Local energies for a lattice exciton on a triangle with a tail

The bonds ⟨ij⟩ are 1–2, 1–3, 2–3, 3–4. An electron hops with amplitude −t and a hole with −t′. They have energy U on the same site and V on bonded sites. Enclose the lowest eigenvalue E₀ for
  (a) t = 1; t′ = 1; U = −6; V = −1
  (b) t = 2; t′ = 3; U = −6; V = 0
  (c) t = 1 on 1–2, 3–4 and 3 elsewhere; t′ = 4 on 1–2 and 2 elsewhere; U = −2; V = −1

Bounds are rounded outwards (lower ones down, upper ones up). Percentages come from the rounded numbers as printed.

(a) Let ψ depend on the particles' sites, in the order named. No off-diagonal element is positive, so by Perron–Frobenius some ground state is nonnegative and has every symmetry. Up to the site permutation (1 2), the amplitudes (with their weights) are ψ₁ on [1,1] (2), ψ₂ on [1,2] (2), ψ₃ on [1,3] (2), ψ₄ on [1,4] (2), ψ₅ on [3,1] (2), ψ₆ on [3,3] (1), ψ₇ on [3,4] (1), ψ₈ on [4,1] (2), ψ₉ on [4,3] (1), ψ₁₀ on [4,4] (1). The weight w counts the configurations that share an amplitude. H is symmetric for the squared norm Σ wψ², and ⟨H⟩ = Σ wψ(Hψ)/Σ wψ². On the amplitudes, H acts as
  (Hψ)₁ = −6ψ₁ − 2ψ₂ − ψ₃ − ψ₅
  (Hψ)₂ = −2ψ₁ − ψ₂ − ψ₃ − ψ₅
  (Hψ)₃ = −ψ₁ − ψ₂ − 2ψ₃ − ψ₄ − ψ₆
  (Hψ)₄ = −ψ₃ − ψ₄ − ψ₇
  (Hψ)₅ = −ψ₁ − ψ₂ − 2ψ₅ − ψ₆ − ψ₈
  (Hψ)₆ = −2ψ₃ − 2ψ₅ − 6ψ₆ − ψ₇ − ψ₉
  (Hψ)₇ = −2ψ₄ − ψ₆ − ψ₇ − ψ₁₀
  (Hψ)₈ = −ψ₅ − ψ₈ − ψ₉
  (Hψ)₉ = −ψ₆ − 2ψ₈ − ψ₉ − ψ₁₀
  (Hψ)₁₀ = −ψ₇ − ψ₉ − 6ψ₁₀
The row sums are −10, −5, −6, −3, −6, −12, −5, −3, −5, −8, so E₀ ≥ −12 (Gershgorin).

For any positive ψ, the lowest level is a weighted average of the entry-by-entry ratios Hψ/ψ, as the overlap of ψ with that nonnegative ground state shows. So the least ratio is a lower bound (Barta), while ⟨H⟩ is an upper bound. ψ = (4, 2, 2, 1, 2, 5, 2, 1, 2, 2) gives Hψ = (−32, −14, −16, −5, −16, −42, −11, −5, −11, −16), with ratios −8, −7, −8, −5, −8, −8.4, −5.5, −5, −5.5, −8. The least gives E₀ ≥ −42/5 = −8.4, and ⟨H⟩ = (−256 − 56 − 64 − 10 − 64 − 210 − 22 − 10 − 22 − 32)/(32 + 8 + 8 + 2 + 8 + 25 + 4 + 2 + 4 + 4) = −746/97 ≤ −7.6907.

ψ = (6, 3, 3, 1, 3, 8, 2, 1, 2, 2) gives Hψ = (−48, −21, −24, −6, −24, −64, −14, −6, −14, −16), with ratios −8, −7, −8, −6, −8, −8, −7, −6, −7, −8. The least gives E₀ ≥ −8, and ⟨H⟩ = (−576 − 126 − 144 − 12 − 144 − 512 − 28 − 12 − 28 − 32)/(72 + 18 + 18 + 2 + 18 + 64 + 4 + 2 + 4 + 4) = −807/103 ≤ −7.8349.

Hence −8 ≤ E₀ ≤ −7.8349, a gap of 9.0% of the trial energy's depth below the best unsymmetrized configuration (at −6). Numerically (uncertified) E₀ ≈ −7.8628, so the lower bound has 83% of the slack.

(b) Now
  (Hψ)₁ = −6ψ₁ − 5ψ₂ − 3ψ₃ − 2ψ₅
  (Hψ)₂ = −5ψ₁ − 3ψ₃ − 2ψ₅
  (Hψ)₃ = −3ψ₁ − 3ψ₂ − 2ψ₃ − 3ψ₄ − 2ψ₆
  (Hψ)₄ = −3ψ₃ − 2ψ₄ − 2ψ₇
  (Hψ)₅ = −2ψ₁ − 2ψ₂ − 3ψ₅ − 3ψ₆ − 2ψ₈
  (Hψ)₆ = −4ψ₃ − 6ψ₅ − 6ψ₆ − 3ψ₇ − 2ψ₉
  (Hψ)₇ = −4ψ₄ − 3ψ₆ − 2ψ₁₀
  (Hψ)₈ = −2ψ₅ − 3ψ₈ − 3ψ₉
  (Hψ)₉ = −2ψ₆ − 6ψ₈ − 3ψ₁₀
  (Hψ)₁₀ = −2ψ₇ − 3ψ₉ − 6ψ₁₀
The row sums are −16, −10, −13, −7, −12, −21, −9, −8, −11, −11, so E₀ ≥ −21.

ψ = (4, 3, 3, 2, 3, 5, 2, 2, 2, 2) gives Hψ = (−54, −35, −43, −17, −42, −70, −27, −18, −28, −22), with ratios of about −13.5, −11.67, −14.33, −8.5, −14, −14, −13.5, −9, −14, −11. The least gives E₀ ≥ −43/3 ≥ −14.3334, and ⟨H⟩ = (−432 − 210 − 258 − 68 − 252 − 350 − 54 − 72 − 56 − 44)/(32 + 18 + 18 + 8 + 18 + 25 + 4 + 8 + 4 + 4) = −1796/139 ≤ −12.9208.

ψ = (9, 6, 7, 3, 7, 12, 4, 3, 4, 3) gives Hψ = (−119, −80, −92, −35, −93, −162, −54, −35, −51, −38), with ratios of about −13.22, −13.33, −13.14, −11.67, −13.29, −13.5, −13.5, −11.67, −12.75, −12.67. The least gives E₀ ≥ −27/2 = −13.5, and ⟨H⟩ = (−2142 − 960 − 1288 − 210 − 1302 − 1944 − 216 − 210 − 204 − 114)/(162 + 72 + 98 + 18 + 98 + 144 + 16 + 18 + 16 + 9) = −8590/651 ≤ −13.1950.

Hence −13.5 ≤ E₀ ≤ −13.1950, a gap of 4.2% of the trial energy's depth below the best unsymmetrized configuration (at −6). Numerically E₀ ≈ −13.2140, so the lower bound has 94% of the slack.

(c) Now
  (Hψ)₁ = −2ψ₁ − 5ψ₂ − 2ψ₃ − 3ψ₅
  (Hψ)₂ = −5ψ₁ − ψ₂ − 2ψ₃ − 3ψ₅
  (Hψ)₃ = −2ψ₁ − 2ψ₂ − 2ψ₃ − 2ψ₄ − 3ψ₆
  (Hψ)₄ = −2ψ₃ − ψ₄ − 3ψ₇
  (Hψ)₅ = −3ψ₁ − 3ψ₂ − 5ψ₅ − 2ψ₆ − ψ₈
  (Hψ)₆ = −6ψ₃ − 4ψ₅ − 2ψ₆ − 2ψ₇ − ψ₉
  (Hψ)₇ = −6ψ₄ − 2ψ₆ − ψ₇ − ψ₁₀
  (Hψ)₈ = −ψ₅ − 4ψ₈ − 2ψ₉
  (Hψ)₉ = −ψ₆ − 4ψ₈ − ψ₉ − 2ψ₁₀
  (Hψ)₁₀ = −ψ₇ − 2ψ₉ − 2ψ₁₀
The row sums are −12, −11, −11, −6, −14, −15, −10, −7, −8, −5, so E₀ ≥ −15.

ψ = (5, 5, 4, 2, 6, 6, 3, 2, 2, 1) gives Hψ = (−61, −56, −50, −19, −74, −68, −28, −18, −18, −9), with ratios of about −12.2, −11.2, −12.5, −9.5, −12.33, −11.33, −9.33, −9, −9, −9. The least gives E₀ ≥ −25/2 = −12.5, and ⟨H⟩ = (−610 − 560 − 400 − 76 − 888 − 408 − 84 − 72 − 36 − 9)/(50 + 50 + 32 + 8 + 72 + 36 + 9 + 8 + 4 + 1) = −3143/270 ≤ −11.6407.

ψ = (15, 14, 12, 4, 18, 17, 6, 4, 4, 2) gives Hψ = (−178, −167, −141, −46, −215, −194, −66, −42, −41, −18), with ratios of about −11.87, −11.93, −11.75, −11.5, −11.94, −11.41, −11, −10.5, −10.25, −9. The least gives E₀ ≥ −215/18 ≥ −11.9445, and ⟨H⟩ = (−5340 − 4676 − 3384 − 368 − 7740 − 3298 − 396 − 336 − 164 − 36)/(450 + 392 + 288 + 32 + 648 + 289 + 36 + 32 + 16 + 4) ≤ −11.7686.

Hence −11.9445 ≤ E₀ ≤ −11.7686, a gap of 1.8% of the trial energy's depth below the best unsymmetrized configuration (at −2). Numerically E₀ ≈ −11.7860, so the lower bound has 90% of the slack.